Bottom of the lowest band, from local energies, in a hexagonal lattice with plane group p31m

A particle in the infinite continuum has H = −∇² + V, where

V = 2 C₁ + C₂ + 0.8 C₃
C₁ = cos x + cos y + cos(x − y)
C₂ = sin(2x − y) − sin(x − 2y) − sin(x + y)
C₃ = cos(3x − 2y) + cos(3x − y) + cos(2x − 3y) + cos(2x + y) + cos(x − 3y) + cos(x + 2y)

The coordinates are the phases bᵢ·r of the cell's reciprocal basis, so ∇² = ∂x² + ∂x∂y + ∂y², with energies in units of ħ²b₁²/2m. Reciprocal vectors G = (h, j) have integer entries, and |G|² = h² + hj + j². Bound the least energy E₀, which is measured from V's mean.

Bounds are rounded outwards (lower ones down, upper ones up). Percentages come from the printed numbers.

Term by term V ≥ −(2×3 + 1×3 + 0.8×6) = −13.8, and subdividing the cell proves V ≥ v = −5.41. To improve on E₀ ≥ −5.41, write H = (∇ + ∇S)†·(∇ + ∇S) + ε, with S real and periodic. Here ε = V + ∇²S − |∇S|² is the local energy of exp(−S). The first term is nonnegative and annihilates exp(−S), so min ε ≤ E₀ ≤ max ε (Barta).

Build S from C₁, C₂ and C₃. Each symmetrized wave C below has −∇²C = tC, so its coefficient in ∇Cᵢ·∇Cⱼ is that in CᵢCⱼ times (tᵢ + tⱼ − t)/2.

wave | t | size at most
C₁ | 1 | 3
C₂ | 3 | 3
C₃ | 7 | 6
C₄ = cos(2x − y) + cos(x − 2y) + cos(x + y) | 3 | 3
C₅ = cos 2x + cos 2y + cos(2x − 2y) | 4 | 3
C₆ = sin(3x − 2y) + sin(3x − y) − sin(2x − 3y) − sin(2x + y) − sin(x − 3y) − sin(x + 2y) | 7 | 6
C₇ = cos 3x + cos 3y + cos(3x − 3y) | 9 | 3
C₈ = cos(4x − 2y) + cos(2x − 4y) + cos(2x + 2y) | 12 | 3
C₉ = cos(4x − 3y) + cos(4x − y) + cos(3x − 4y) + cos(3x + y) + cos(x − 4y) + cos(x + 3y) | 13 | 6
C₁₀ = sin(4x − 3y) + sin(4x − y) − sin(3x − 4y) − sin(3x + y) − sin(x − 4y) − sin(x + 3y) | 13 | 6
C₁₁ = cos 4x + cos 4y + cos(4x − 4y) | 16 | 3
C₁₂ = sin(5x − 3y) + sin(5x − 2y) − sin(3x − 5y) − sin(3x + 2y) − sin(2x − 5y) − sin(2x + 3y) | 19 | 6
C₁₃ = cos(5x − 4y) + cos(5x − y) + cos(4x − 5y) + cos(4x + y) + cos(x − 5y) + cos(x + 4y) | 21 | 6
C₁₄ = cos 5x + cos 5y + cos(5x − 5y) | 25 | 3
C₁₅ = cos(6x − 3y) + cos(3x − 6y) + cos(3x + 3y) | 27 | 3
C₁₆ = cos(6x − 4y) + cos(6x − 2y) + cos(4x − 6y) + cos(4x + 2y) + cos(2x − 6y) + cos(2x + 4y) | 28 | 6

C₁² = 3/2 + C₁ + C₄ + (1/2) C₅, so |∇C₁|² = 3/2 + (1/2) C₁ − (1/2) C₄ − (1/2) C₅
C₁C₂ = (1/2) C₆, so ∇C₁·∇C₂ = −(3/4) C₆
C₁C₃ = C₄ + C₅ + (1/2) C₃ + C₇ + C₈ + (1/2) C₉, so ∇C₁·∇C₃ = (5/2) C₄ + 2 C₅ + (1/4) C₃ − (1/2) C₇ − 2 C₈ − (5/4) C₉
C₂² = 3/2 − C₄ + C₇ − (1/2) C₈, so |∇C₂|² = 9/2 − (3/2) C₄ − (3/2) C₇ + (3/2) C₈
C₂C₃ = −(1/2) C₆ − (1/2) C₁₀ + (1/2) C₁₂, so ∇C₂·∇C₃ = −(3/4) C₆ + (3/4) C₁₀ − (9/4) C₁₂
C₃² = 3 + C₁ + C₄ + C₃ + C₈ + C₁₁ + C₁₃ + C₁₄ + C₁₅ + (1/2) C₁₆, so |∇C₃|² = 21 + (13/2) C₁ + (11/2) C₄ + (7/2) C₃ + C₈ − C₁₁ − (7/2) C₁₃ − (11/2) C₁₄ − (13/2) C₁₅ − (7/2) C₁₆

For S = s₁C₁ + s₂C₂ + s₃C₃, ε has mean −1.5 s₁² − 4.5 s₂² − 21 s₃², and its terms include C₁ times 2 − s₁ − 0.5 s₁² − 6.5 s₃², C₂ times 1 − 3 s₂ and C₃ times 0.8 − 7 s₃ − 0.5 s₁s₃ − 3.5 s₃².

The coefficients 2, 1/3 and 4/35 would make ∇²S cancel V. Tuned for a term-by-term estimate, S = 0.21 C₂ + 0.11 C₃ gives
ε = −0.45255 + 1.92135 C₁ + 0.37 C₂ − 0.01235 C₃ − 0.0004 C₄ + 0.03465 C₆ + 0.06615 C₇ − 0.07825 C₈ − 0.03465 C₁₀ + 0.0121 C₁₁ + 0.10395 C₁₂ + 0.04235 C₁₃ + 0.06655 C₁₄ + 0.07865 C₁₅ + 0.04235 C₁₆.
The waves add up to at most 9.403 in size, so E₀ ≥ −9.86, which is no better than v.

Tuned for the true minimum, S = 0.84 C₁ + 0.16 C₂ + 0.072 C₃ gives
ε = −1.282464 + 0.773504 C₁ + 0.52 C₂ + 0.247616 C₃ + 0.060288 C₄ + 0.11088 C₅ + 0.21888 C₆ + 0.09888 C₇ + 0.198336 C₈ + 0.1512 C₉ − 0.01728 C₁₀ + 0.005184 C₁₁ + 0.05184 C₁₂ + 0.018144 C₁₃ + 0.028512 C₁₄ + 0.033696 C₁₅ + 0.018144 C₁₆.
At (0, π/2), ε ≈ −2.67, and subdivision proves −2.71 ≤ ε ≤ 5.3 everywhere.

Since min ε is concave in S, it can be maximized numerically, and then proved by subdivision. The listed waves join S in order of their terms' sizes in the last ε above. The shortfall is measured from the upper end of −2.22230 ≤ E₀ ≤ −2.22229, which Ritz's method and a Schur complement give in 468 fully symmetric functions (the ground state is positive, so it has that symmetry).

waves in S | rounded coefficients of C₁, C₂, C₃ | E₀ ≥ | relative shortfall | time
C₁, C₂ and C₃ | 0.84, 0.16, 0.071 | −2.70 | 21% | 38 ms
+ C₆, C₉ | 0.92, 0.19, 0.070 | −2.50 | 12% | 77 ms
+ C₅, C₈, C₁₂ | 0.92, 0.18, 0.087 | −2.39 | 7.5% | 0.1 s
+ C₄, C₇, C₁₀, C₁₁, C₁₃, C₁₄, C₁₅, C₁₆ | 0.98, 0.24, 0.076 | −2.258 | 1.6% | 0.6 s
+ 16 more from the previous row's ε | 0.97, 0.23, 0.077 | −2.2319 | 0.43% | 7.1 s

Second-order perturbation theory gives −2²×(3/2)/1 − 1²×(3/2)/3 − 0.8²×3/7 ≈ −6.774, which is provably too low, by about 205% of |E₀|.

Scale V by λ, and compare the first row's bound and relative shortfall with those of the Schur complement on the 7 functions of least t, which lowers λV among the rest to a floor proved afresh for each λ. Barta's bounds use the unrounded coefficients.

λ | E₀ at most | floor of λV | rounded coefficients in S | Barta | Schur
0.25 | −0.27672 | −1.36 | 0.33, 0.064, 0.024 | −0.377 (36%) | −0.27703 (0.11%)
1 | −2.22229 | −5.41 | 0.84, 0.16, 0.071 | −2.70 (21%) | −2.292 (3.1%)
4 | −13.6 | −21.7 | 1.9, 0.32, 0.18 | −15.0 (10%) | −19.3 (42%)
16 | −69.4 | −86.5 | 4.2, 0.56, 0.40 | −71.6 (3.2%) | −101.2 (46%)

Barta's bound is the higher only at λ = 4 and 16.